Local-energy lower bounds in the Pᵉ sector of charges −3, −1, +5 with masses 2, 1, 1

Particles 1, 2 and 3 have charges −3, −1, +5 and masses 2, 1, 1, and move in continuous space. With ħ = 1,
H = p₁²/4 + p₂²/2 + p₃²/2 − 15/r₁ − 5/r₂ + 3/r₁₂,
where r₁ and r₂ are measured from particle 3 and p₃ = −p₁ − p₂.
The Pᵉ sector has L = 1 and even parity. It has no s orbitals, so its continuum starts at E∞ = −18.75, the 2p energy of the pair (1, 3), whose reduced mass is 2/3. Bound the bottom E₁ of its spectrum from below without knowing any higher level, with gaps relative to the binding energy B = E∞ − E₁.

Bounds and the final range are rounded outwards (lower ends down, upper ends up). Gaps come from the printed numbers.

Barta's inequality. Every function of the sector with L_z = 1 is A times a function of r₁, r₂, r₁₂, with wⱼ = xⱼ + iyⱼ and A = w₁z₂ − z₁w₂. Take φ = N exp(−S) with N = A, which needn't be normalizable. Writing ψ = φf gives ⟨H⟩ = ∫ |φ|² Σᵢ|∇ᵢf|²/(2mᵢ) + ⟨Hφ/φ⟩, so E₁ is at least the infimum of the local energy Hφ/φ = V + Σᵢ(ΔᵢS − |∇ᵢS|² + 2∇ᵢS·∇ᵢN/N)/(2mᵢ), as the kinetic energy annihilates N. The poles of the potential V cancel if S's slope in each distance is exactly that pair's reduced mass times its attraction, divided by 1 plus the order of N's zero where that pair meets, here (2/3) × 15/2, 0.5 × 5/2 and −(2/3) × 3/2. That gives S₀ = 5r₁ + 1.25r₂ − r₁₂ and, with θᵢ the angle at particle i,
Hφ/φ = −21.0625 + 2.5 cos θ₁ + 1.25 cos θ₂ − 6.25 cos θ₃.
This is least on a straight line, since a stationary triangle would need all three cosines' coefficients to share a strict sign. With particle 1, 2 or 3 in the middle it is −28.5625, −26.0625 or −11.0625, so E₁ ≥ −28.5625. Dropping the repulsion and p₃² gives −59.375, which is worse. From above, 140 Hylleraas terms give E₁ ≤ −19.11699, which sets the scale B ≈ 0.3670.

Cubic corrections. Take S = S₀ + P/(ℓ² + r₁² + r₂²) with ℓ = 0.8, where the cubic P leaves those slopes unchanged wherever two particles meet. Hφ/φ is concave in P, so the best P solves a convex problem. Its terms were dropped one at a time, always the one least missed on a sample of triangles. The table admits them in the reverse order, and gives the best bound so far:
term added | E₁ ≥ | gap/B
r₁₂² | −28.5625 | 26
r₂(r₁² − r₁₂²) | −26.23 | 19
r₁³ | −24.21 | 14
[r₁r₂(r₁ + r₂ − r₁₂) + r₁₂(r₁² + r₂²)/2] | −22.65 | 9.6
r₁₂³ | −22.59 | 9.5
r₁(r₂² − r₁₂²) | −22.17 | 8.3
r₂³ | −20.73 | 4.4
r₁² | −20.25 | 3.1
r₂² | −19.983 | 2.4
r₁₂(r₁² − r₂²) | −19.971 | 2.3
With all the terms, ℓ = 0.3 gives −20.106, ℓ = 2 gives −21.08, ℓ = 4 gives −23.17 and ℓ = 10 gives −26.

Certificates. Clearing denominators turns Hφ/φ − E into a polynomial of degree 11, and its Bernstein coefficients are checked to be nonnegative on boxes of size and shape that cover all triangles, however large. With P's coefficients rounded, which can cost a little,
P = 0.85r₁₂² − 0.47r₁³ − 0.39r₂(r₁² − r₁₂²) proves E₁ ≥ −24.22;
P = 0.62r₁₂² − 2.3r₁³ − 0.19r₁₂³ − 0.64r₁(r₂² − r₁₂²) − 0.89r₂(r₁² − r₁₂²) + 1.1[r₁r₂(r₁ + r₂ − r₁₂) + r₁₂(r₁² + r₂²)/2] proves E₁ ≥ −22.23;
P = 0.847r₁² + 0.415r₂² + 0.372r₁₂² − 1.84r₁³ − 0.633r₂³ − 0.548r₁₂³ − 0.981r₁(r₂² − r₁₂²) − 1.29r₂(r₁² − r₁₂²) + 1.49[r₁r₂(r₁ + r₂ − r₁₂) + r₁₂(r₁² + r₂²)/2] proves E₁ ≥ −19.987. On a few triangles, the local energy of S₀ compares as follows with that for the last P, whose three parts use the unrounded slopes:
r₁, r₂, r₁₂ | Hφ/φ for S₀ | S's three slopes | V | terms linear in S | quadratic term | Hφ/φ
0.3, 0.6, 0.3 | −28.56 | 5.08, 1.25, −0.281 | −48.333 | 56.222 | −27.714 | −19.825
0.3, 1.5, 1.2 | −28.56 | 4.98, 0.629, 0.661 | −50.83333 | 52.81659 | −21.23183 | −19.24857
0.3, 1.5, 1.8 | −11.06 | 5.01, 0.728, 0.715 | −51.67 | 52.14 | −18.37 | −17.90
0.6, 0.3, 0.3 | −26.06 | 4.32, 1.49, −0.332 | −31.667 | 37.891 | −22.468 | −16.244
0.6, 0.9, 1.2 | −16.69 | 4.46, 1.22, 0.542 | −28.06 | 26.44 | −16.68 | −18.30
0.6, 3, 3 | −20.21 | 4.87, 0.350, 0.848 | −25.667 | 25.204 | −19.119 | −19.582
1.2, 1.5, 0.3 | −28.56 | 4.19, 1.26, −0.536 | −5.83 | 8.80 | −20.70 | −17.73
1.5, 0.6, 1.2 | −23.20 | 3.11, 1.71, 0.390 | −15.83 | 18.85 | −14.14 | −11.12

What holds the cubic bound down at ℓ = 0.8. The dual optimum (uncertified) is a distribution over the triangles where Hφ/φ is least. Each row merges nearby triangles and shows the heaviest:
weight | r₁, r₂, r₁₂
67% | 0.48, 1.72, 1.85
12% | 0.365, 0.512, 0.147 (flat)
11% | infinitely large, as ≈ 0 : 1.00 : 1.00 (flat)
7% | infinitely large, as 1.00 : 1.00 : ≈ 0 (flat)
2% | ≈ 0, 1.24, 1.24 (flat)
1% | all others

Higher degrees. Take S = S₀ + P/(ℓ² + r₁² + r₂²)ⁿ, with P of degree 2n + 1 and ℓ from a coarse scan:
n | coefficients | ℓ | E₁ ≥ | gap/B | seconds
1 | 10 | 0.8 | −19.971 | 2.3 | 1
2 | 40 | 0.3 | −19.1384 | 0.058 | 10
3 | 98 | 0.6 | −19.11845 | 0.0040 | 100
So −19.11845 ≤ E₁ ≤ −19.11699. The binding energy lies between 0.36699 and 0.36845.